An infinite checkerboard sheet of HeH, with a cell of 2.5 bohr

The sheet has two perpendicular axes of 2.5 bohr, and each cell holds He at (0, 0, 0) and H at (1/2, 1/2, 0), given as two fractions of those axes and a height z in bohr. The nuclei are clamped point charges, Z = 2 and 1. Electrons, N = 3 per cell, move in all of three-dimensional space with kinetic energy p²/2 and repulsion 1/r (atomic units). Bound the ground-state energy per cell, e, in the limit of large periodic supercells. Then do the same for a second geometry (checkerboard sheet), with N = 3. That sheet has two perpendicular axes of 5.1 bohr, and each cell holds He at (0, 0, 0) and H at (1/2, 1/2, 0), given as two fractions of those axes and a height z in bohr.

Bounds are rounded outwards (lower ones down, upper ones up). Gaps, percentages and bounds on energy differences come from the printed numbers.

From below. Replace the repulsion by erf(r/s)/r with s = 1, which is smaller and has a positive Fourier transform. Its energy then lies above its tangent at any reference charge (Onsager). Neutralize each nucleus by Gaussian clouds ∝ exp(−r²/w²), with the charges He 1.2 (w = 0.48) + 0.8 (w = 1.4); H 0.6 (w = 0.64) + 0.4 (w = 2.7). The electrons become independent, and a cloud of charge q adds q erf(r/√(w² + s²))/r to its nucleus's potential, which makes it short-ranged:

r | 0.3 | 0.6 | 1 | 2 | 3
He | −5.0 | −1.7 | −0.57 | −0.047 | −0.0037
H | −2.6 | −0.99 | −0.39 | −0.070 | −0.019

The constants per cell are −N/(s√π) = −1.693 for the electrons' self-energy, −1.707 for the clouds', and 1.479 from the leftover repulsions Σqq′ erfc(d/√(w² + w′² + s²))/d between sites at distance d. They come from these pairs, at unrounded d:

pair | d | number per cell | energy
He–H | 1.768 | 4 | 1.011
He–He | 2.500 | 2 | 0.134
H–H | 2.500 | 2 | 0.139
He–He | 3.536 | 2 | 0.014
H–H | 3.536 | 2 | 0.043
others | – | – | 0.138

Neumann walls can only lower the levels, so cut space at a centred slab of thickness 8. Outside it the potential exceeds −0.021, and electrons that find no lower level are placed at that floor. Each screened nucleus's potential is negative from the walls on, so adding its mirror images lowers the potential inside and makes it periodic. Those bands are certified with 3525 cosine and plane waves, where a Schur complement for the others costs 0.035, and on 225 k-points, where concavity in k costs 0.021. With both allowances they sum to at least −2.341, and the occupied ones, with all but the farthest waves' part of that complement, are:

band | parity | near k = 0 | sampled range | electrons | energy
1 | even in z | −1.457 | −1.457 to −0.687 | 2 | −2.176
2 | even in z | 0.019 | −0.326 to 0.329 | 0.68 | −0.112
3 | odd in z | −0.145 | −0.145 to 1.264 | 0.28 | −0.023
The floor takes the other 0.04 of the 3 electrons, with energy −0.0008. The energies total −2.312. Concavity, the farthest waves and rounding take off another 0.029.

From above. Take Bloch orbitals that vanish on the walls (3396 waves, periodic parts frozen around each of 64 k-points). Confining the electric field to the slab can only raise its energy (Thomson), which bounds the electrostatics by an Ewald sum over mirror images. The freezing damps exchange at separation r by no more than a factor 1 − (r/11)², and what lies beyond is negative and dropped.

trial state | kinetic | ions and Hartree ≤ | exchange ≤ | e ≤ | time
unpolarized | 3.825 | −5.324 | −1.331 | −2.83 | 13 s

The lower bound depends on the clouds as follows, each with its own s. The sums list the three constants in the order above, and gaps are relative to the trial state's exchange energy.

clouds | s | constants + bands | e ≥ | gap to −2.83, over 1.331 | time
points (w = 0) | 1.4 | −1.209 − 2.015 + 0.383 − 1.826 | −4.67 | 138% | 20 s
He 2 (w = 0.7); H 1 (w = 1.9) | 1 | −1.693 − 1.801 + 1.539 − 2.314 | −4.27 | 108% | 20 s
He 1.2 (w = 0.48) + 0.8 (w = 1.4); H 0.6 (w = 0.64) + 0.4 (w = 2.7) | 1 | −1.693 − 1.707 + 1.479 − 2.341 | −4.27 | 108% | 19 s

At fixed clouds, s trades two losses, measured here in the best trial state: the dropped repulsion erfc(r/s)/r, mirror images included, and the energy of the density's fluctuations about its mean.

s | dropped repulsion | fluctuations | constants + bands | e ≥
0.45 | 0.127 | 2.55 | −3.761 − 2.196 + 1.198 − 1.057 | −5.82
0.7 | 0.283 | 1.32 | −2.418 − 1.962 + 1.291 − 1.551 | −4.64
1 | 0.541 | 0.732 | −1.693 − 1.707 + 1.479 − 2.341 | −4.27
1.2 | 0.756 | 0.532 | −1.410 − 1.561 + 1.656 − 3.009 | −4.33
1.5 | 1.14 | 0.356 | −1.128 − 1.377 + 1.993 − 4.126 | −4.64

The walls can also be moved in. The spreads are the electrons' uncertified rms z.

slab | potential outside ≥ | e ≥ (Neumann) | spread | e ≤ (Dirichlet) | spread
5 | −0.17 | −4.36 | some at the floor | −2.74 | 0.665
6 | −0.084 | −4.29 | some at the floor | −2.79 | 0.754
8 | −0.021 | −4.27 | some at the floor | −2.83 | 0.905

So −4.27 ≤ e ≤ −2.83, a gap of 0.480 per electron. Per cell it is 108% of the trial exchange energy and 51% of the upper bound's size. Narrowing the slab to 5 costs 0.09 below and 0.09 above, and there the proved floor outside, which is not sharp, limits the Fermi level. At s = 1 the two losses make up 37.6% and 50.8% of the gap, and the band sum's allowances 3.9%, which leaves 7.7% for the rest.

The second sheet. With s = 1.6 and the clouds He 1.2 (w = 0.52) + 0.8 (w = 1); H 0.5 (w = 1.1) + 0.5 (w = 2.3), the pair terms include 0.103 from 4 He–H at 3.606 and 0.008 from 2 H–H at 5.100. In a slab of 8, the floor outside is −0.0076 and the bands fill to −0.127:

band | parity | near k = 0 | sampled range | electrons | energy
1 | even in z | −0.883 | −0.883 to −0.869 | 2 | −1.751
2 | even in z | −0.134 | −0.134 to −0.051 | 1 | −0.131
The energies total −1.882. Concavity, the farthest waves and rounding take off another 0.031.

trial state | kinetic | ions and Hartree ≤ | exchange ≤ | e ≤ | time
unpolarized | 3.074 | −5.068 | −1.136 | −3.13 | 3 s

clouds | s | constants + bands | e ≥ | gap to −3.13, over 1.136 | time
points (w = 0) | 1.8 | −0.940 − 1.567 + 0.010 − 1.800 | −4.30 | 103% | 38 s
He 2 (w = 0.74); H 1 (w = 1.5) | 1.6 | −1.058 − 1.393 + 0.064 − 1.852 | −4.24 | 98% | 39 s
He 1.2 (w = 0.52) + 0.8 (w = 1); H 0.5 (w = 1.1) + 0.5 (w = 2.3) | 1.6 | −1.058 − 1.380 + 0.112 − 1.913 | −4.24 | 98% | 38 s

s | dropped repulsion | fluctuations | constants + bands | e ≥
0.72 | 0.188 | 1.40 | −2.351 − 2.058 + 0.054 − 0.550 | −4.91
1.1 | 0.330 | 0.718 | −1.539 − 1.720 + 0.070 − 1.161 | −4.35
1.6 | 0.508 | 0.380 | −1.058 − 1.380 + 0.112 − 1.913 | −4.24
2 | 0.651 | 0.257 | −0.846 − 1.180 + 0.168 − 2.427 | −4.29
2.4 | 0.803 | 0.187 | −0.705 − 1.027 + 0.247 − 2.900 | −4.39

slab | potential outside ≥ | e ≥ (Neumann) | spread | e ≤ (Dirichlet) | spread
5 | −0.099 | −4.29 | 0.784 | −3.06 | 0.658
6 | −0.042 | −4.26 | 0.820 | −3.10 | 0.714
8 | −0.0076 | −4.24 | 0.849 | −3.13 | 0.779

So −4.24 ≤ e ≤ −3.13, a gap of 0.370 per electron. Per formula unit, the second energy minus the first lies between −1.41 and 1.14, though the upper bounds alone differ by −0.30.